A wire network of five cells at flux 1/3 per square

· 1 · · ·
1 1 2 2 2
· 1 2 3 3
4 4 2 5 ·

Equal digits mark the unit squares of one cell, and thin wires follow the cells' outlines. With f = 1/3 flux quanta per square, bound the lowest eigenvalue λ of (−i d/ds − a)², where a is the vector potential along a wire and junctions are Kirchhoff. In a superconductor, λ sets the Little–Parks shift of Tc.

Bounds are rounded outwards (lower ones down, upper ones up). Percentages come from the printed bounds.

From the picture's lower left corner, the junctions are at A(2, 3), B(5, 2), C(1, 1), D(2, 1), E(3, 1), F(4, 1), G(2, 0), H(3, 0). A ring of length P whose flux is δ from an integer costs at least (2πδ/P)². Share out each wire's kinetic energy among rings:

cells enclosed | wires | P | flux | level | share | share×level ≥
1 | AC AD CD | 10 | 4/3 | π²/225 | 1/2 | 0.0219
3 | BE BF EF | 6 | 2/3 | π²/81 | 1/6 | 0.0203
4 | CD CG DG | 6 | 2/3 | π²/81 | 1/6 | 0.0203
5 | EF EH FH | 4 | 1/3 | π²/36 | 1/6 | 0.0456
1, 2, 3 | AB AC BF CD DG EF EH GH | 18 | 11/3 | π²/729 | 1/3 | 0.0045
1, 2, 4 | AB AC BE CG EH GH | 20 | 11/3 | π²/900 | 1/6 | 0.0018
2, 3, 5 | AB AD BF DG FH GH | 12 | 8/3 | π²/324 | 1/2 | 0.0152

No wire's shares may exceed 1 in all, and each wire collects share×level from every ring through it. The phase θ is for later.

wire | cells beside it | ℓ | θ = 2πf∫x dy | share used | cost per probability
AB | 2 | 4 | −10π/3 | 1 | 0.0045 + 0.0018 + 0.0152 = 0.0215
AC | 1 | 7 | 0 | 1 | 0.0219 + 0.0045 + 0.0018 = 0.0282
AD | 1, 2 | 2 | −8π/3 | 1 | 0.0219 + 0.0152 = 0.0371
BE | 2, 3 | 3 | −2π | 1/3 | 0.0203 + 0.0018 = 0.0221
BF | 3 | 2 | −10π/3 | 1 | 0.0203 + 0.0045 + 0.0152 = 0.0400
CD | 1, 4 | 1 | 0 | 1 | 0.0219 + 0.0203 + 0.0045 = 0.0467
CG | 4 | 4 | 0 | 1/3 | 0.0203 + 0.0018 = 0.0221
DG | 2, 4 | 1 | −4π/3 | 1 | 0.0203 + 0.0045 + 0.0152 = 0.0400
EF | 3, 5 | 1 | 0 | 2/3 | 0.0203 + 0.0456 + 0.0045 = 0.0704
EH | 2, 5 | 1 | −2π | 2/3 | 0.0456 + 0.0045 + 0.0018 = 0.0519
FH | 5 | 2 | −8π/3 | 2/3 | 0.0456 + 0.0152 = 0.0608
GH | 2 | 1 | 0 | 1 | 0.0045 + 0.0018 + 0.0152 = 0.0215

The cheapest wire bounds the whole, so λ ≥ 0.0215, set by AB and GH. From above, London's trial state has constant modulus. If its phase winds (1, 2, 1, 1, 0) times around the cells, its loop currents 2πj obey Kirchhoff's equations, with lengths as resistances and winding − flux as the source:

10j₁ − 2j₂ − j₄ = 1 − 4/3
−2j₁ + 12j₂ − 3j₃ − j₄ − j₅ = 2 − 5/3
−3j₂ + 6j₃ − j₅ = 1 − 2/3
−j₁ − j₂ + 6j₄ = 1 − 2/3
−j₂ − j₃ + 4j₅ = −1/3

Thus j ≈ (−0.01908, 0.04161, 0.06700, 0.05931, −0.05618), and Σj×(right side) ≈ 0.08106. Times 4π², over the total length 29, this gives λ ≤ 0.1104. The windings (1, 1, 1, 1, 0) give the next-lowest value, 0.1440.

Solving on each wire gives an exact count. The levels below k² number Σ⌊kℓ/π⌋ plus the negative pivots of the Hermitian matrix with diagonal Σ cot kℓ and off-diagonals −Σexp(iθ)/sin kℓ.

Here every kℓ is below π, so only the pivots count.

k | pivots, A to H | count
0.2679 | 1.92, 2.52, 3.15, 2.94, 7.29, 3.59, 1.86, 0.041 | 0
0.268 | 1.91, 2.51, 3.14, 2.93, 7.28, 3.58, 1.84, −0.015 | 1

The count gives 0.071770 ≤ λ ≤ 0.071824. The rings reach 30% of that upper bound, and London's exceeds it by 54%.

The three methods at this and other fields:

flux f | rings' bound, best shares | λ | London's bound | windings
1/20 | 0.0200 | 0.0335 to 0.0336 | 0.0351 | (0, 0, 0, 0, 0)
1/10 | 0.0301 | 0.0555 to 0.0556 | 0.0576 | (0, 1, 0, 0, 0)
1/5 | 0.0178 | 0.0616 to 0.0617 | 0.118 | (1, 1, 0, 0, 0)
3/10 | 0.0180 | 0.0633 to 0.0634 | 0.113 | (1, 1, 1, 1, 0)
1/3 | 0.0230 | 0.071770 to 0.071824 | 0.111 | (1, 2, 1, 1, 0)
2/5 | 0.0258 | 0.0719 to 0.0720 | 0.0930 | (2, 2, 1, 1, 0)
1/2 | 0.0170 | 0.0305 to 0.0306 | 0.103 | (2, 2, 1, 1, 1)